Local energies for hard-core bosons on a graph of six sites and six bonds

The bonds ⟨ij⟩ are 1–2, 2–3, 2–4, 3–5, 4–5, 4–6. N bosons, at most one to a site, have H = Σ [V nᵢnⱼ − t(bᵢ†bⱼ + bⱼ†bᵢ)]. Enclose the lowest eigenvalue E₀ for
  (a) N = 2; t = 1; V = −2
  (b) N = 2; t = 3 on 3–5 and 2 elsewhere; V = −1
  (c) N = 2; t = 1 on 1–2, 3–5, 4–6 and 2 elsewhere; V = −4 on 1–2, 3–5, 4–6 and −1 elsewhere

Bounds are rounded outwards (lower ones down, upper ones up). Percentages come from the rounded numbers as printed.

(a) No off-diagonal element is positive, so by Perron–Frobenius some ground state is nonnegative and has every symmetry. Up to the site permutation (1 6)(2 4)(3 5), the amplitudes (with their weights) are ψ₁ on 110000 (2), ψ₂ on 101000 (2), ψ₃ on 100100 (2), ψ₄ on 100010 (2), ψ₅ on 100001 (1), ψ₆ on 011000 (2), ψ₇ on 010100 (1), ψ₈ on 010010 (2), ψ₉ on 001010 (1). The weight w counts the configurations that share an amplitude. H is symmetric for the squared norm Σ wψ², and ⟨H⟩ = Σ wψ(Hψ)/Σ wψ². On the amplitudes, H acts as
  (Hψ)₁ = −2ψ₁ − ψ₂ − ψ₃
  (Hψ)₂ = −ψ₁ − ψ₄ − ψ₆
  (Hψ)₃ = −ψ₁ − ψ₄ − ψ₅ − ψ₇
  (Hψ)₄ = −ψ₂ − ψ₃ − ψ₈
  (Hψ)₅ = −2ψ₃
  (Hψ)₆ = −ψ₂ − 2ψ₆ − 2ψ₈
  (Hψ)₇ = −2ψ₃ − 2ψ₇ − 2ψ₈
  (Hψ)₈ = −ψ₄ − 2ψ₆ − ψ₇ − ψ₉
  (Hψ)₉ = −2ψ₈ − 2ψ₉
The row sums are −4, −3, −4, −3, −2, −5, −6, −5, −4, so E₀ ≥ −6 (Gershgorin).

For any positive ψ, the lowest level is a weighted average of the entry-by-entry ratios Hψ/ψ, as the overlap of ψ with that nonnegative ground state shows. So the least ratio is a lower bound (Barta), while ⟨H⟩ is an upper bound. ψ = (3, 3, 3, 3, 2, 5, 6, 5, 4) gives Hψ = (−12, −11, −14, −11, −6, −23, −28, −23, −18), with ratios of about −4, −3.67, −4.67, −3.67, −3, −4.6, −4.67, −4.6, −4.5. The least gives E₀ ≥ −14/3 ≥ −4.6667, and ⟨H⟩ = (−72 − 66 − 84 − 66 − 12 − 230 − 168 − 230 − 72)/(18 + 18 + 18 + 18 + 4 + 50 + 36 + 50 + 16) = −250/57 ≤ −4.3859.

ψ = (6, 7, 8, 7, 4, 16, 19, 16, 13) gives Hψ = (−27, −29, −36, −31, −16, −71, −86, −71, −58), with ratios of about −4.5, −4.14, −4.5, −4.43, −4, −4.44, −4.53, −4.44, −4.46. The least gives E₀ ≥ −86/19 ≥ −4.5264, and ⟨H⟩ = (−324 − 406 − 576 − 434 − 64 − 2272 − 1634 − 2272 − 754)/(72 + 98 + 128 + 98 + 16 + 512 + 361 + 512 + 169) = −4368/983 ≤ −4.4435.

Hence −4.5264 ≤ E₀ ≤ −4.4435, a gap of 3.4% of the trial energy's depth below the best unsymmetrized configuration (at −2). Numerically (uncertified) E₀ ≈ −4.4458, so the lower bound has 97% of the slack.

(b) Now
  (Hψ)₁ = −ψ₁ − 2ψ₂ − 2ψ₃
  (Hψ)₂ = −2ψ₁ − 3ψ₄ − 2ψ₆
  (Hψ)₃ = −2ψ₁ − 2ψ₄ − 2ψ₅ − 2ψ₇
  (Hψ)₄ = −3ψ₂ − 2ψ₃ − 2ψ₈
  (Hψ)₅ = −4ψ₃
  (Hψ)₆ = −2ψ₂ − ψ₆ − 5ψ₈
  (Hψ)₇ = −4ψ₃ − ψ₇ − 4ψ₈
  (Hψ)₈ = −2ψ₄ − 5ψ₆ − 2ψ₇ − 2ψ₉
  (Hψ)₉ = −4ψ₈ − ψ₉
The row sums are −5, −7, −8, −7, −4, −8, −9, −11, −5, so E₀ ≥ −11.

ψ = (2, 3, 3, 4, 2, 5, 5, 6, 4) gives Hψ = (−14, −26, −26, −27, −12, −41, −41, −51, −28), with ratios of about −7, −8.67, −8.67, −6.75, −6, −8.2, −8.2, −8.5, −7. The least gives E₀ ≥ −26/3 ≥ −8.6667, and ⟨H⟩ = (−56 − 156 − 156 − 216 − 24 − 410 − 205 − 612 − 112)/(8 + 18 + 18 + 32 + 4 + 50 + 25 + 72 + 16) = −649/81 ≤ −8.0123.

ψ = (4, 6, 6, 7, 3, 10, 10, 12, 7) gives Hψ = (−28, −49, −48, −54, −24, −82, −82, −98, −55), with ratios of about −7, −8.17, −8, −7.71, −8, −8.2, −8.2, −8.17, −7.86. The least gives E₀ ≥ −41/5 = −8.2, and ⟨H⟩ = (−224 − 588 − 576 − 756 − 72 − 1640 − 820 − 2352 − 385)/(32 + 72 + 72 + 98 + 9 + 200 + 100 + 288 + 49) = −7413/920 ≤ −8.0576.

Hence −8.2 ≤ E₀ ≤ −8.0576, a gap of 2.0% of the trial energy's depth below the best unsymmetrized configuration (at −1). Numerically E₀ ≈ −8.0688, so the lower bound has 92% of the slack.

(c) Now
  (Hψ)₁ = −4ψ₁ − 2ψ₂ − 2ψ₃
  (Hψ)₂ = −2ψ₁ − ψ₄ − ψ₆
  (Hψ)₃ = −2ψ₁ − 2ψ₄ − ψ₅ − ψ₇
  (Hψ)₄ = −ψ₂ − 2ψ₃ − ψ₈
  (Hψ)₅ = −2ψ₃
  (Hψ)₆ = −ψ₂ − ψ₆ − 3ψ₈
  (Hψ)₇ = −2ψ₃ − ψ₇ − 4ψ₈
  (Hψ)₈ = −ψ₄ − 3ψ₆ − 2ψ₇ − 2ψ₉
  (Hψ)₉ = −4ψ₈ − 4ψ₉
The row sums are −8, −4, −6, −4, −2, −5, −7, −8, −8, so E₀ ≥ −8.

ψ = (4, 2, 3, 2, 1, 3, 4, 4, 5) gives Hψ = (−26, −13, −17, −12, −6, −17, −26, −29, −36), with ratios of about −6.5, −6.5, −5.67, −6, −6, −5.67, −6.5, −7.25, −7.2. The least gives E₀ ≥ −29/4 = −7.25, and ⟨H⟩ = (−208 − 52 − 102 − 48 − 6 − 102 − 104 − 232 − 180)/(32 + 8 + 18 + 8 + 1 + 18 + 16 + 32 + 25) = −517/79 ≤ −6.5443.

ψ = (7, 4, 5, 4, 2, 7, 10, 12, 18) gives Hψ = (−46, −25, −34, −26, −10, −47, −68, −81, −120), with ratios of about −6.57, −6.25, −6.8, −6.5, −5, −6.71, −6.8, −6.75, −6.67. The least gives E₀ ≥ −34/5 = −6.8, and ⟨H⟩ = (−644 − 200 − 340 − 208 − 20 − 658 − 680 − 1944 − 2160)/(98 + 32 + 50 + 32 + 4 + 98 + 100 + 288 + 324) = −3427/513 ≤ −6.6803.

Hence −6.8 ≤ E₀ ≤ −6.6803, a gap of 4.5% of the trial energy's depth below the best unsymmetrized configuration (at −4). Numerically E₀ ≈ −6.6865, so the lower bound has 95% of the slack.